Interstitial ordering on the simple cubic lattice, with a hard core, V₃, V₄, V₅ and V₆

The infinite simple cubic lattice consists of the integer points (x, y, z), with metric R² = x² + y² + z². Each site has an occupation n = 0 or 1, and H = Σ V nᵢnⱼ, counting each pair once, with couplings labelled by symmetry class. No two particles may form a pair of class 1 or 2. The particles model guest atoms in the tetrahedral holes of an fcc metal, ignoring any lower symmetry of the host.

class | R² | example | pairs per site
1 | 1 | (0,0,0) to (1,0,0) | 3
2 | 2 | (0,0,0) to (1,1,0) | 6
3 | 3 | (0,0,0) to (1,1,1) | 4
4 | 4 | (0,0,0) to (2,0,0) | 3
5 | 5 | (0,0,0) to (2,1,0) | 12
6 | 6 | (0,0,0) to (2,1,1) | 12

Bound the least energy per site E₀ at each filling θ from 0 to close packing, for (V₃, V₄, V₅, V₆) = (−10, 7, 5, 4), (6, 4, −6, 1), (6, 1, 2, 2), (6, 5, 3, 4) and (12, 6, 4, 5).

With spatial averages θ = ⟨n⟩ and P = ⟨nᵢnⱼ⟩, the energy per site is E = 4V₃P₃ + 3V₄P₄ + 12V₅P₅ + 12V₆P₆. An inequality that holds in every state of a small cluster can be averaged over all the cluster's symmetry images. That makes it a linear constraint on these moments in any configuration, periodic or not. Below, a, b, c, … are the values on a cluster's sites, in order, and brackets give the classes of their pairs. Coexisting domains of two structures attain the chord between their points (θ, E). Kanamori's method proves a chord to be E₀ by writing E minus the chord as a sum of nonnegative terms.

For (−10, 7, 5, 4), E = −40P₃ + 21P₄ + 60P₅ + 48P₆. A search of periodic cells suggests these structures, with moments (θ, P₃, P₄, P₅, P₆):
I: the empty lattice; (0, 0, 0, 0, 0); E = 0
II: particles only at (0,0,0), (1,1,3), with periods (2,2,0), (2,0,2), (0,2,2) (16-site cell); (1/8, 1/16, 0, 0, 0); E = −5/2
III: particles only at (0,0,0), with periods (1,1,1), (1,−1,1), (−1,1,1) (4-site cell); (1/4, 1/4, 1/4, 0, 0); E = −19/4

On the triangle a (0,0,0), b (2,0,0), c (1,1,1) [ac, bc in class 3; ab in 4], the integer N = a+b−c has ⟨N⟩ = θ and ⟨N²⟩ = 3θ − 4P₃ + 2P₄, so N(N−1) ≥ 0 gives L₁ = θ − 2P₃ + P₄ ≥ 0.
Chord I–II is exact, as E + 20θ = 20L₁ + P₄ + 60P₅ + 48P₆ ≥ 0.
On the 8-site cluster a (0,−1,0), b (−1,0,0), c (0,0,0), d (1,0,0), e (−1,1,0), f (0,1,0), g (1,1,0), k (0,0,2), add these lines, whose means follow the arrows:
  −(a + b + c + d + e + f + g + k) → −8θ
  af + bd + ck + eg → 4P₄
  ae + ag + ak + bg + bk + de + dk + fk → 8P₅
  ek + gk → 2P₆
Over 32 allowed states the least sum is −1, so L₂ = 1 − 8θ + 4P₄ + 8P₅ + 2P₆ ≥ 0.
Chord II–III is exact, as E − (−18θ − 1/4) = 20L₁ + (1/4)L₂ + 58P₅ + (95/2)P₆ ≥ 0.
On the square a (0,0,0), b (1,0,0), c (0,1,0), d (1,1,0) [all pairs excluded], only one particle fits, so L₃ = 1 − 4θ ≥ 0.
Also 1/4 − θ = (1/4)L₃, so III is close-packed.

So at chemical potential μ the ground state has θ = 1/8 for −20 < μ < −18. A linear program at fixed θ also bounds E₀, starting from the range that the one-site moment leaves each term alone (Fréchet's inequalities). The table gives its bound at the θ of II and III as larger clusters are admitted, and the worst gap there, relative to |E| = 19/4 of III.

θ | 1/8 | 1/4 | gap
each term alone (Fréchet) | −5 | −10 | 111%
plus L on ≤ 3 sites | −5/2 | −5 | 5.3%
plus L on ≤ 4 sites | −5/2 | −5 | 5.3%
plus L on ≤ 8 sites | −5/2 | −19/4 | 0

For (6, 4, −6, 1), E = 24P₃ + 12P₄ − 72P₅ + 12P₆. The candidates are:
I: θ = 0, E = 0
IV: particles only at (0,0,0), with periods (2,0,0), (1,2,0), (1,0,2) (8-site cell); (1/8, 0, 1/24, 1/24, 0); E = −5/2
V: particles only where 3x + y + 2z ≡ 0 mod 7 (7-site cell); (1/7, 1/28, 0, 1/28, 1/28); E = −9/7
III: θ = 1/4, E = 9

On a (0,−1,0), b (−1,0,0), c (0,0,0), d (1,0,0), e (0,1,0), f (0,0,2) [ab, ac, ad, bc, be, cd, ce, de excluded; ae, bd, cf in 4; af, bf, df, ef in 5], L₄ = ⟨bd(1−f) + ae(1−f) + f(1−a)(1−b)(1−c)(1−d)(1−e)⟩ = θ + P₄ − 4P₅ ≥ 0.
On a (0,−1,0), b (−1,0,0), c (0,0,0), d (1,0,0), e (0,1,0), f (1,1,0), g (1,0,1), k (0,1,1), l (1,1,1), m (0,0,2), add:
  a + b + m → 3θ
  −(ag + bk) → −2P₃
  −cm → −P₄
  −(af + ak + am + bf + bg + bm + dm + em) → −8P₅
  −(al + bl) → −2P₆
Over 40 allowed states the least sum is 0, so L₅ = 3θ − 2P₃ − P₄ − 8P₅ − 2P₆ ≥ 0.
Chord I–IV is exact, as E + 20θ = 14L₄ + 2L₅ + 28P₃ + 16P₆ ≥ 0.
On the cube a (0,0,0), b (1,0,0), c (0,1,0), d (1,1,0), e (0,0,1), f (1,0,1), g (0,1,1), k (1,1,1), add:
  −(a + b + c + d + e + f + g + k) → −8θ
  ak + bg + cf + de → 4P₃
Over 13 allowed states the least sum is −1, so L₆ = 1 − 8θ + 4P₃ ≥ 0.
On a (1,0,−1), b (1,−1,0), c (0,0,0), d (1,0,0), e (2,0,0), f (0,1,0), g (1,1,0), k (2,1,0), l (0,0,1), m (1,0,1), o (2,0,1), p (0,1,1), r (1,1,1), s (2,1,1), add:
  −(c + e + p + s) − 2(a + b + d + g + m + r) → −16θ
  cr + dp + ds + er → 4P₃
  2(am + bg) → 4P₄
  2(ar + br) − (ck + co + ef + el + fs + kp + ls + op) → −4P₅
  2(ap + as + bp + bs) → 8P₆
Over 83 allowed states the least sum is −2, so L₇ = 1 − 8θ + 2P₃ + 2P₄ − 2P₅ + 4P₆ ≥ 0.
Chord IV–V is exact, as E − (68θ − 11) = 6L₄ + (14/3)L₅ + (17/3)L₆ + (16/3)L₇ ≥ 0.
On a (−1,−1,−1), b (0,0,0), c (1,0,0), d (0,1,0), e (0,0,1) [bc, bd, be, cd, ce, de excluded; ab in 3; ac, ad, ae in 6], N = b+c+d+e−a has ⟨N⟩ = 3θ and ⟨N²⟩ = 5θ − 2P₃ − 6P₆, so N(N−1) ≥ 0 gives L₈ = θ − P₃ − 3P₆ ≥ 0.
Chord V–III is exact, as E − (96θ − 15) = (20/3)L₅ + (17/3)L₆ + (28/3)L₇ + 4L₈ ≥ 0.
So θ = 1/8 for −20 < μ < 68 and θ = 1/7 for 68 < μ < 96.

For (6, 1, 2, 2), E = 24P₃ + 3P₄ + 24P₅ + 24P₆. The candidates are:
I: θ = 0, E = 0
VI: particles only at (0,0,0), with periods (2,2,0), (2,0,2), (0,2,2) (16-site cell); (1/16, 0, 0, 0, 0); E = 0
VII: particles only at (0,0,0), with periods (2,0,0), (0,2,0), (0,0,2) (8-site cell); (1/8, 0, 1/8, 0, 0); E = 3/8
VIII: particles only at (0,0,0), (1,1,1), (1,1,3), with periods (2,2,0), (2,0,2), (0,2,2) (16-site cell); (3/16, 1/8, 1/8, 0, 0); E = 27/8
III: θ = 1/4, E = 27/4

Chord I–VI is exact, as E = 24P₃ + 3P₄ + 24P₅ + 24P₆ ≥ 0.
On a (0,0,−1), b (1,0,−1), c (0,1,−1), d (1,1,−1), e (0,−1,0), f (1,−1,0), g (−1,0,0), k (0,0,0), l (1,0,0), m (2,0,0), o (−1,1,0), p (0,1,0), r (1,1,0), s (2,1,0), t (0,2,0), u (1,2,0), v (0,0,1), w (1,0,1), β (0,1,1), γ (1,1,1), add:
  −(e + f + g + m + o + s + t + u) − 2(a + b + c + d + k + l + p + r + v + w + β + γ) → −32θ
  2(ar + bp + cl + dk + kγ + lβ + pw + rv) + af + ao + be + bs + cg + cu + dm + dt + ew + fv + gβ + mγ + ov + sw + tγ + uβ → 32P₃
  2(av + bw + cβ + dγ) + ep + fr + gl + km + kt + lu + or + ps → 16P₄
  2(aw + aβ + bv + bγ + cv + cγ + dw + dβ) + am + at + bg + bu + ce + cs + df + do + em + eo + er + eβ + fg + fp + fs + fγ + gr + gt + gw + ks + ku + lo + lt + mp + mu + mv + ou + oγ + st + sβ + tv + uw → 48P₅
  2(aγ + bβ + cw + dv) + as + au + bo + bt + cf + cm + de + dg + eγ + fβ + gγ + mβ + ow + sv + tw + uv → 24P₆
Over 479 allowed states the least sum is −2, so L₉ = 1 − 16θ + 16P₃ + 8P₄ + 24P₅ + 12P₆ ≥ 0.
Chord VI–VII is exact, as E − (6θ − 3/8) = (3/8)L₉ + 18P₃ + 15P₅ + (39/2)P₆ ≥ 0.
On a (1,−1,0), b (0,0,0), c (1,0,0), d (2,0,0), e (0,1,0), f (1,1,0), g (0,0,1), k (1,0,1), l (2,0,1), m (0,1,1), o (1,1,1), add:
  −2(a + f + g + l) − 3(b + c + e + k + m + o) → −26θ
  3(bo + cm + ek) + ag + al + fg + fl → 13P₃
  af + gl → 2P₄
  2(ae + ao + bl + lm) − dg → 7P₅
  2(am + el) → 4P₆
Over 40 allowed states the least sum is −3, so L₁₀ = 3 − 26θ + 13P₃ + 2P₄ + 7P₅ + 4P₆ ≥ 0.
Chord VII–VIII is exact, as E − (48θ − 45/8) = (9/8)L₆ + (3/2)L₁₀ + (27/2)P₅ + 18P₆ ≥ 0.
Chord VIII–III is exact, as E − (54θ − 27/4) = (3/4)L₂ + 6L₆ + 18P₅ + (45/2)P₆ ≥ 0.
So θ = 1/16 for 0 < μ < 6, θ = 1/8 for 6 < μ < 48 and θ = 3/16 for 48 < μ < 54.

For (6, 5, 3, 4), E = 24P₃ + 15P₄ + 36P₅ + 48P₆. The candidates are:
I: θ = 0, E = 0
VI: θ = 1/16, E = 0
II: θ = 1/8, E = 3/2
VIII: θ = 3/16, E = 39/8
III: θ = 1/4, E = 39/4

Chord I–VI is exact, as E = 24P₃ + 15P₄ + 36P₅ + 48P₆ ≥ 0.
Chord VI–II is exact, as E − (24θ − 3/2) = (3/2)L₉ + 3P₄ + 30P₆ ≥ 0.
On a (0,0,0), b (1,0,0), c (2,0,0), d (0,1,0), e (1,1,0), f (0,2,0), g (1,0,1), k (0,1,1), l (2,1,1), m (1,2,1), o (1,1,2), add:
  −(c + f) − 2(a + e + g + k + l + m + o) → −16θ
  2(eo + gm + kl) + ac + af → 8P₄
  −(bf + cd) → −2P₅
  2(al + am + ao + cm + co + fl + fo) + ck + fg → 16P₆
Over 50 allowed states the least sum is −2, so L₁₁ = 1 − 8θ + 4P₄ − P₅ + 8P₆ ≥ 0.
On a (0,0,−1), b (1,0,−1), c (0,1,−1), d (1,1,−1), e (0,0,0), f (1,0,0), g (2,0,0), k (−1,1,0), l (0,1,0), m (1,1,0), o (2,1,0), p (0,2,0), r (1,2,0), s (0,0,1), t (1,0,1), u (0,1,1), v (1,1,1), add:
  −2(l + o) − 4(a + c + d + e + f + k + m + p + r + s + u + v) − 5(b + t) → −62θ
  2(ak + am + cf + cr + de + dp + ev + fu + ks + ms + pv + ru) + bl + bo + lt + ot → 28P₃
  4bt + 2(as + cu + dv + ep + fr + km) + lo → 17P₄
  3(at + br + bs + bv + dt + rt) + 2(ap + au + cs + cv + dk + du + er + fk + fp + kr + kv + ps) + co + eo + op + ou − 4gl → 42P₅
  4(bk + kt) + 3(bp + bu + ct + pt) + 2(ao + ar + av + ds + os + rs) → 32P₆
Over 211 allowed states the least sum is −6, so L₁₂ = 6 − 62θ + 28P₃ + 17P₄ + 42P₅ + 32P₆ ≥ 0.
Chord II–VIII is exact, as E − (54θ − 21/4) = (3/28)L₁₁ + (6/7)L₁₂ + (3/28)P₅ + (138/7)P₆ ≥ 0.
Chord VIII–III is exact, as E − (78θ − 39/4) = 6L₆ + (15/4)L₁₁ + (159/4)P₅ + 18P₆ ≥ 0.
So θ = 1/16 for 0 < μ < 24, θ = 1/8 for 24 < μ < 54 and θ = 3/16 for 54 < μ < 78.

For (12, 6, 4, 5), E = 48P₃ + 18P₄ + 48P₅ + 60P₆. The candidates are:
I: θ = 0, E = 0
VI: θ = 1/16, E = 0
IX: particles only at (0,0,0), with periods (1,0,2), (−1,2,0), (2,2,0) (12-site cell); (1/12, 0, 0, 1/72, 0); E = 2/3
VII: θ = 1/8, E = 9/4
VIII: θ = 3/16, E = 33/4
III: θ = 1/4, E = 33/2

Chord I–VI is exact, as E = 48P₃ + 18P₄ + 48P₅ + 60P₆ ≥ 0.
Chord VI–IX is exact, as E − (32θ − 2) = 2L₉ + 16P₃ + 2P₄ + 36P₆ ≥ 0.
On a (0,0,−1), b (1,0,−1), c (0,1,−1), d (1,1,−1), e (0,0,0), f (1,0,0), g (2,0,0), k (0,1,0), l (1,1,0), m (2,1,0), o (1,2,0), p (0,0,1), r (1,0,1), s (0,1,1), t (1,1,1), add:
  −(a + b + c + d + e + f + g + k + l + m + o + p + r + s + t) → −15θ
  al + bk + bm + cf + co + de + dg + et + fs + gt + kr + lp + mr + os → 14P₃
  ap + br + cs + dt + eg + fo + km → 7P₄
  ag + ar + as + bo + bp + bt + cm + cp + ct + dr + ds + em + eo + gk + go + gp + ms + or → 18P₅
  am + ao + at + bs + cg + cr + dp + gs + mp + op → 10P₆
Over 114 allowed states the least sum is −1, so L₁₃ = 1 − 15θ + 14P₃ + 7P₄ + 18P₅ + 10P₆ ≥ 0.
Chord IX–VII is exact, as E − (38θ − 5/2) = (1/2)L₉ + 2L₁₃ + 12P₃ + 34P₆ ≥ 0.
On the sites of L₁₃, add:
  −3(a + p) − 4(b + c + d + e + f + g + k + m + o + r + s + t) − 6l → −60θ
  3(al + lp) + 2(bk + bm + cf + co + de + dg + et + fs + gt + kr + mr + os) → 30P₃
  2(br + cs + dt + eg + fo + km) → 12P₄
  2(ag + bo + bt + cm + ct + dr + ds + em + eo + gk + go + gp + ms + or) + ar + as + bp + cp → 32P₅
  2(am + ao + bs + cg + cr + gs + mp + op) + at + dp → 18P₆
Over 114 allowed states the least sum is −6, so L₁₄ = 3 − 30θ + 15P₃ + 6P₄ + 16P₅ + 9P₆ ≥ 0.
Chord VII–VIII is exact, as E − (96θ − 39/4) = (3/4)L₆ + 3L₁₄ + 33P₆ ≥ 0.
Chord VIII–III is exact, as E − (132θ − 33/2) = 12L₆ + (9/2)L₁₁ + (105/2)P₅ + 24P₆ ≥ 0.
So θ = 1/16 for 0 < μ < 32, θ = 1/12 for 32 < μ < 38, θ = 1/8 for 38 < μ < 96 and θ = 3/16 for 96 < μ < 132.

The searches whose results were kept took 2 s, with candidate clusters and inequalities already listed.